Two qubits with XX coupling, and one mode with transverse coupling

With Pauli matrices X, Y, Z and an untruncated oscillator a, in units of a's quantum,
H = 0.5(Z₁ + Z₂) − 0.25X₁X₂ + a†a + 0.5X₂(a + a†).
Bound the ground energy E from below, by sums of squares and by constraints on the ground state's moments.

Bounds are rounded outwards (lower ones down, upper ones up). Gaps and percentages come from the printed numbers, unless stated otherwise.

H is real and commutes with Z₁Z₂(−1)^(a†a). A Ritz state with up to 6 quanta gives E ≤ −1.16811870, which is S ≈ 0.137 below the uncoupled level at −1.031. Dropping the square A†A with A = 0.5X₂ + a leaves −0.25 + 0.5(Z₁ + Z₂) − 0.25X₁X₂, so E ≥ −1.2808, a gap of 0.82 S.

Any other squares A†A may be dropped too, if what remains acts on the qubits alone. Letting A combine a, a† and qubit operators of the same symmetry gives −1.1773, closing 92% of that gap. Further terms in A, the best pair first, with the runners-up in brackets:
Z₁Z₂a and Z₁Z₂a†: −1.16873, 99% closed (in their place, the pair with Z₂a would reach about −1.16913 and that with Y₁Y₂a −1.17260).

Pruned and rounded, such a certificate is H = R + Σ Qᵢⱼvᵢ†vⱼ, with Q positive semidefinite and given by its lower triangle:
v = (X₂, iY₂, iZ₁Y₂, a, a†),
Q = [0.363; −0.089, 0.029; 0.145, −0.047, 0.078; 0.399, −0.038, 0.062, 0.947; 0.101, −0.038, 0.062, 0, 0.053].
Expanding reproduces H's terms with oscillators, here up to adjoints:
X₂a: 0.399 + 0.101 = 0.5
a†a: 0.947 + 0.053 = 1
iY₂a: 0.038 − 0.038 = 0
iZ₁Y₂a: −0.062 + 0.062 = 0
What remains is R = −0.523 + 0.594Z₁ + 0.322Z₂ − 0.25X₁X₂ + 0.29Z₁Z₂, whose lowest eigenvalue gives E ≥ −1.183. This short version closes 87% of the first gap.

Allowing every A that is linear in the oscillator is the same as minimizing ⟨H⟩ over moments of degree 2 with all ⟨A†A⟩ ≥ 0, and gives −1.16862. An eigenstate also has ⟨[H, O]⟩ = 0, which that optimum violates. Of the most violated cases, these four gain most, with shares from unrounded bounds:
[H, X₁X₂a²] = −X₁a − 2X₁X₂a² + i(X₁Y₂a² + Y₁X₂a²) has the mean 0.026. Imposed alone, it closes 44% of what is left.
[H, iY₁X₂a²] = −iY₁a + 0.5Z₁a² + X₁X₂a² − Y₁Y₂a² − 2iY₁X₂a² has the mean −0.024. Imposed alone, it closes 38% of what is left.
[H, iY₁X₂a†a] = 0.5i(Y₁a − Y₁a†) + 0.5Z₁a†a + X₁X₂a†a − Y₁Y₂a†a has the mean −0.0080. Imposed alone, it closes 31% of what is left.
[H, iY₁a] = −0.5iY₁X₂ + X₁a − iY₁a + 0.5Z₁X₂a has the mean 0.0080. Imposed alone, it closes 6.2% of what is left.
A ground state has ⟨O†[H, O]⟩ ≥ 0 as well, since O cannot lower its energy. One case limits the fourth moment:
O = a²: ⟨X₂a†²a + 2a†²a²⟩ ≤ 0.

In the table O runs over the products whose commutator fits the degree, and ⟨Oᵢ†[H, Oⱼ]⟩ is a positive matrix.
constraints | moments | lower bound | gap/S | time
degree 2: squares | 27 | −1.16862 | 0.0037 | 10 ms
and [H, O] | 27 | −1.16823 | 8.1e-4 | 20 ms
and O†[H, O] | 27 | −1.16811873 | 2.2e-7 | 40 ms
degree 4: squares alone | 65 | −1.16862 | 0.0037 | 60 ms
and O†[H, O] for O = a² | 65 | −1.1681203 | 1.2e-5 | 30 ms
and [H, O] | 65 | −1.16811907 | 2.7e-6 | 40 ms
and O†[H, O] | 65 | −1.16811872 | 1.5e-7 | 90 ms
Squares of degree 4 alone gain nothing, as their quartic terms cannot cancel. The solver's residuals are bounded with the ground state's ‖aᵏψ‖ ≤ 0.5ᵏ, which follows from taking those powers for O. Maximizing ⟨H⟩ under the last row's constraints gives E ≤ −1.1681187 with no trial state.

With ⟨H⟩ held below the Ritz bound, the sixth row encloses these moments of the equal mixture of ground states:
moment | first row's optimum (uncertified) | proved
⟨Z₁⟩ | −0.961 | [−0.9602, −0.9601]
⟨Z₂⟩ | −0.834 | [−0.8349, −0.8348]
⟨X₁X₂⟩ | 0.273 | [0.2732, 0.2733]
⟨X₂a⟩ | −0.296 | [−0.2928, −0.2927]
⟨a²⟩ | 0.148 | [0.1463, 0.1464]
⟨a†a⟩ | 0.093 | [0.0904, 0.0905]